A ±J spin glass on the square lattice, repeating every 24 sites

The infinite square lattice consists of the integer points (x, y), with metric R² = x² + y². Spins σ = ±1 have H = −Σ J σσ′, with bonds on the pairs at R² = 1. The couplings have periods (6,0) and (0,4). Counting x from 0 along each row, the rows y = 0 to 3 of a cell are abcdef, ghijkl, mnopqr, stuvwx. Two letters name a bond, which may cross into the next cell. Unless listed, J = 1.

Sample 1: J = −1 on ab, bt, cu, de, dj, ew, gm, io, jk, op, qw, rx, uv.
Sample 2: J = −1 on ag, bc, de, ek, hn, kq, mr, op, ou, st.
Sample 3: J = −1 on ag, as, bc, cd, ci, de, dv, ef, ew, fx, hi, io, jk, jp, kq, mn, nt, op, pv, rx, st, sx, tu.
Sample 4: J = −1 on af, as, ci, cu, dv, ef, ek, fx, gh, gm, hi, io, kl, kq, mr, ms, qr, st, sx, uv.

Bound each sample's ground-state energy per cell, E₀, over all configurations of the infinite lattice.

Per cell, E = −S + 2W, where S is the sum of the strengths |J|, and W is that sum over the broken (positive) terms. A loop with a negative product of J is frustrated: it must break a bond. If such loops are weighted so that those through each term add to at most its strength, their total weight is at most W. Those tried here repeat no letter, and loops must close in the infinite lattice.

Sample 1 has S = 48. Its shortest candidates have 4 terms (abhg, cdji, dekj, efxw, ghnm, glrm, hion, jkqp, mrxs, pqwv), and the best weights give W ≥ 6. Breaking ab, dj, ef, hn, mr, pq in every cell would pay for these, but gives aghbts no break. Allowing up to 6, 8 terms (36, 122 candidates) gives 19/3, 7.
The certificate puts weight 1 on abhg, cdji, glrm, hion, jkqp, aflkewxs, defxrqwv. So E₀ ≥ −48 + 2·7 = −34.
Setting σ = +1 only on b, c, d, i, j, p, v, w, x breaks bh, dj, fx, gm, hi, pq, sx, so W = 7 and E₀ = −34. The shortest loops proved 86% of W. A ground state can break terms with spare strength only at zero density, and here these are bc, bt, cu, mn, ms, nt, op, ou, pv, st, tu, uv.

Sample 2 has S = 48. Its shortest candidates have 4 terms (abhg, abts, aflg, bcih, bcut, dewv, eflk, ghnm, glrm, hion, ijpo, jkqp, klrq, mnts, mrxs, nout), and the best weights give W ≥ 9. Breaking as, de, gh, gl, hi, jp, kl, ms, tu in every cell would pay for these, but gives abtsxf no break. Allowing up to 6, 8 terms (34, 136 candidates) gives 28/3, 10.
The certificate puts weight 1 on abts, aflg, bcih, ghnm, ijpo, klrq, mrxs, nout, cdewqpvu, djkefxwv. So E₀ ≥ −48 + 2·10 = −28.
Setting σ = +1 on the whole cell breaks ag, bc, de, ek, hn, kq, mr, op, ou, st, so W = 10 and E₀ = −28. The shortest loops proved 90% of W.

Sample 3 has S = 48. Its shortest candidates have 4 terms (abhg, aflg, afxs, bcih, dewv, eflk, efxw, ghnm, ijpo, jkqp, klrq, mnts, pqwv, qrxw), and the best weights give W ≥ 7.
The certificate puts weight 1 on afxs, bcih, dewv, eflk, ijpo, mnts, qrxw. So E₀ ≥ −48 + 2·7 = −34.
Setting σ = −1 only on a, b, d, f, i, j, p, q, t, w, x breaks bh, fl, fx, jp, mn, qr, vw, so W = 7 and E₀ = −34. Strength is spare on ab, ag, bt, cd, cu, dj, gh, gl, gm, hn, jk, kq, lr, mr, no, ou, pq, pv, tu, uv.

Sample 4 has S = 48. Its shortest candidates have 4 terms (abhg, aflg, bcut, cdji, cdvu, dekj, dewv, eflk, ijpo, jkqp, klrq, mrxs, opvu, qrxw), and the best weights give W ≥ 8.
The certificate puts weight 1 on abhg, bcut, cdji, dewv, eflk, jkqp, opvu, qrxw. So E₀ ≥ −48 + 2·8 = −32.
Setting σ = +1 only on c, d, f, g, i, j, k, l, r, s breaks ag, bc, ci, de, jp, kl, rx, uv, so W = 8 and E₀ = −32. Strength is spare on af, as, fx, gl, gm, hi, hn, io, lr, mn, mr, ms, no, nt, st, sx.

All this took 0.3 s, with the cell's loops already listed.